Weighted clusters for the spin-1/2 J–Q model on the triakis triangular lattice with centred triangles, J = (1, 1, 1, 1), Q = 1

Spins 1/2 sit on the infinite triakis triangular lattice with centred triangles. Its 2D cell has nine sites (A, B1, B2, C1 to C6), and A(1,0) is A shifted by (1,0) cells. Each cell's 27 bonds form four symmetry classes:
class 1, J₁ = 1: A–A(1,0), A–A(0,1), A–A(1,−1) (making a connected net)
class 2, J₂ = 1: A–B1, A–B1(−1,0), A–B1(0,−1), A–B2, A–B2(0,−1), A–B2(1,−1) (making a connected net)
class 3, J₃ = 1: A–C1, A–C1(1,−1), A–C2, A–C2(0,−1), A–C3, A–C3(0,−1), A–C4(−1,0), A–C4(0,−1), A–C5, A–C5(−1,0), A–C6, A–C6(1,0) (spokes, making a connected net)
class 4, J₄ = 1: B1–C2, B1–C4, B1–C5, B2–C1, B2–C3, B2–C6(0,1) (spokes, making three-arm stars)
H = Σ J Sᵢ·Sⱼ − Q Σ R counts each bond once, with Q = 1 and ħ = 1. Each cell has a term R on the rings A–C1–B2–C3, A–C1(1,−1)–B2(1,−1)–C6(1,0), A–C2(0,−1)–B1(0,−1)–C4(0,−1), A–C2–B1–C5, A–C3(0,−1)–B2(0,−1)–C6 and A–C4(−1,0)–B1(−1,0)–C5(−1,0). On a ring 1–2–3–4, R = Π₁₂Π₃₄ + Π₁₄Π₂₃, with the singlet projector Πᵢⱼ = 1/4 − Sᵢ·Sⱼ. Bound the ground-state energy per site, e.

Bounds are rounded outwards (lower ones down, upper ones up). Gaps and percentages come from the printed numbers.

Let c₁, c₂, c₃, c₄ be the means of ⟨S·S⟩ over each class and r that of ⟨R⟩ over the rings. Then e = (1/3)c₁ + (2/3)c₂ + (4/3)c₃ + (2/3)c₄ − (2/3)r. One bond has S·S = −3/4, 1/4 at total spin 0, 1, with levels −0.75, 0.25. R lies between 0 and 3/2. Term by term, e ≥ −3 × 0.75 − (2/3) × 1.5 = −3.2500.

Any state bounds e from above. These repeat a unit along the given cell vectors, perhaps with commuting or disjoint gates on top, so that interval arithmetic can evaluate them on the infinite lattice.
optimized unit | repeated by | e ≤
nine unentangled spins | (1,0) (0,1) | −0.5833
one 16-site, two 4-site and one 3-site cluster | (1,1) (1,−2) | −0.9063
one 16-site and two 1-site clusters joined by two 4-site gates | (1,0) (1,−2) | −0.9496

For Anderson's cluster bound, spread one cell's total couplings, 3 for c₁, 6 for c₂, 12 for c₃, 6 for c₄ and −6 for r, over the matching terms in a cluster, to make an operator W. Averaged over its symmetry copies, ⟨W⟩ = 9e in the ground state, so e ≥ λ/9 for its lowest eigenvalue λ. The weights can be tuned, and other terms added with weights that cancel over equivalent places, since neither changes that average. These are six of 49 clusters tried with tuned weights, each the best trade-off of bound and simplicity in its size range, except V, picked as a weaker contrast:
I, B1 with its six neighbours: B1, A, A(1,0), A(0,1), C2, C4, C5
II, a class-2 bond with seven of its 24 neighbours: A, B1, C4, A(1,0), A(0,1), C2, C5, C1, C1(1,−1)
III, B1 with its six neighbours and four further sites: B1, C4, A(1,0), A(0,1), A, C2, C5, C1(1,0), B2(1,0), C3, C6(1,0)
IV, a class-2 bond with eleven of its 24 neighbours: A, B1, C4, A(1,0), A(0,1), C2, C5, C3, C6(1,0), B2, B2(1,−1), C1, C1(1,−1)
V, B1 with its six neighbours and six further sites: B1, A, A(1,0), A(0,1), C2, C4, C5, C3, C1(1,0), C6(1,0), B2, B2(1,0), B2(1,−1)
VI, a triangle with eleven of its 23 neighbours: A, B1, C2, A(0,1), A(1,0), C5, C4, C3, B2, A(−1,1), C1, C6(1,0), B2(1,−1), C1(1,−1)

The table has certified lower bounds on e, with the number of free weights in brackets. The gap is from a row's best bound to the best trial state's energy, relative to 0.8663, that state's depth below the infinite-temperature energy −1/12.
cluster | sites | bonds by class | equal weights | tuned weights | added pair terms | added four-site terms | gap | seconds
I | 7 | 3+3+6+3 | −1.3502 | none free | none free | none free | 46% | <0.1
II | 9 | 3+3+8+3 | −1.3440 | −1.2716 (7) | −1.2581 (10) | −1.2533 (46) | 35% | 0.6
III | 11 | 3+5+12+4 | −1.3283 | −1.2464 (11) | −1.2365 (20) | not run | 33% | 0.7
IV | 13 | 3+7+12+7 | −1.2967 | −1.1205 (14) | −1.1162 (23) | not run | 19% | 4
V | 13 | 3+9+12+6 | −1.3143 | −1.2390 (3) | −1.2295 (4) | −1.2274 (14) | 32% | 3
VI | 14 | 5+8+13+7 | −1.2956 | −1.1190 (33) | −1.1153 (69) | not run | 19% | 25
On VI, tuned weights close 51% of the gap from −1.2956 and added pair terms 1.1%.

Number the sites of V from 1 to 13. Each row's terms share its weight evenly.
for | terms | equal weight | mean in a ground state of that W | tuned weight
c₁ | 2–3, 2–4, 3–4 | 3 | 0.129 | 3
c₂ | 1–2, 1–3, 1–4 | 2 | 0.140 | 2.1
c₂ | 2–11, 2–13, 3–12, 3–13, 4–11, 4–12 | 4 | 0.101 | 3.9
c₃ | 2–5, 2–7, 3–6, 3–7, 4–5, 4–6 | 6 | −0.371 | −0.5
c₃ | 2–8, 2–10, 3–9, 3–10, 4–8, 4–9 | 6 | −0.199 | 12.5
c₄ | 1–5, 1–6, 1–7 | 3 | −0.375 | 3.8
c₄ | 8–11, 9–12, 10–13 | 3 | −0.590 | 2.2
r | 2–5–1–7, 3–6–1–7, 4–5–1–6 | −6 | 1.097 | −6
Equal weights let c₃ be −0.371 on 2–5 but −0.199 on the equivalent 2–8. Tuning gives these two terms the weights −0.083 and 2.1, and both means become −0.324 in a mixture of the tuned W's lowest states. For total Sᶻ = 1/2, 3/2, 5/2, 7/2, 9/2, W's lowest levels are −11.1508, −11.1476, −11.1476, −7.5873, −2.8481, and no other sector goes below the least of them. With these rounded weights, interval Cholesky factorization proves W ≥ −11.1508, so e ≥ −1.2390.

That optimum still tells apart operators that the lattice makes equivalent. Added terms equalize the set below.
added terms | mean beforehand | weight
S·S on 1–8, 1–9, 1–10 | −0.045 | 2.7
S·S on 5–11, 6–12, 7–13 | −0.111 | −2.7
The eight earlier weights are now 3, 5.1, 0.9, 0, 12, 4.1, 1.9, −6. With this rounding, W ≥ −11.0653, so e ≥ −1.2295, a gain of 0.0095.

The best lower bound is the table's entry for VI with added pair terms, whose certificate isn't printed. So −1.1153 ≤ e ≤ −0.9496, which is 0.3663 to 0.5320 below the unentangled state's −0.5833.
uncertified mean | optimum of cluster VI | best trial state | difference × coefficient in e
c₁ | 0.0871 | 0.1316 | 0.0148
c₂ | 0.1111 | 0.1041 | −0.0047
c₃ | −0.2761 | −0.2223 | 0.0717
c₄ | −0.3983 | −0.4099 | −0.0077
r | 0.8771 | 0.7398 | 0.0915
The last column adds up to 0.1656, which differs from cluster VI's gap of 0.1657 owing to rounding.

Retuning cluster IV, without added terms, at other values of Q gives these bounds, beside some of its uncertified means:
Q | e ≥ | r
0.25 | −0.6883 | 0.84
0.5 | −0.8303 | 0.86
0.75 | −0.9747 | 0.87
1.25 | −1.2671 | 0.88
1.5 | −1.4141 | 0.88
2 | −1.7093 | 0.89
Used as a trial state at another Q, the original ground state has energy e + (−(2/3)r)(Q − 1), which can't be below that row's bound. Since e ≤ −0.9496, Q = 2 gives r ≤ (−1.7093 + 0.9496)/(−2/3) ≤ 1.140 and Q = 0.25 gives r ≥ (−0.6883 + 0.9496)/0.5 ≥ 0.522.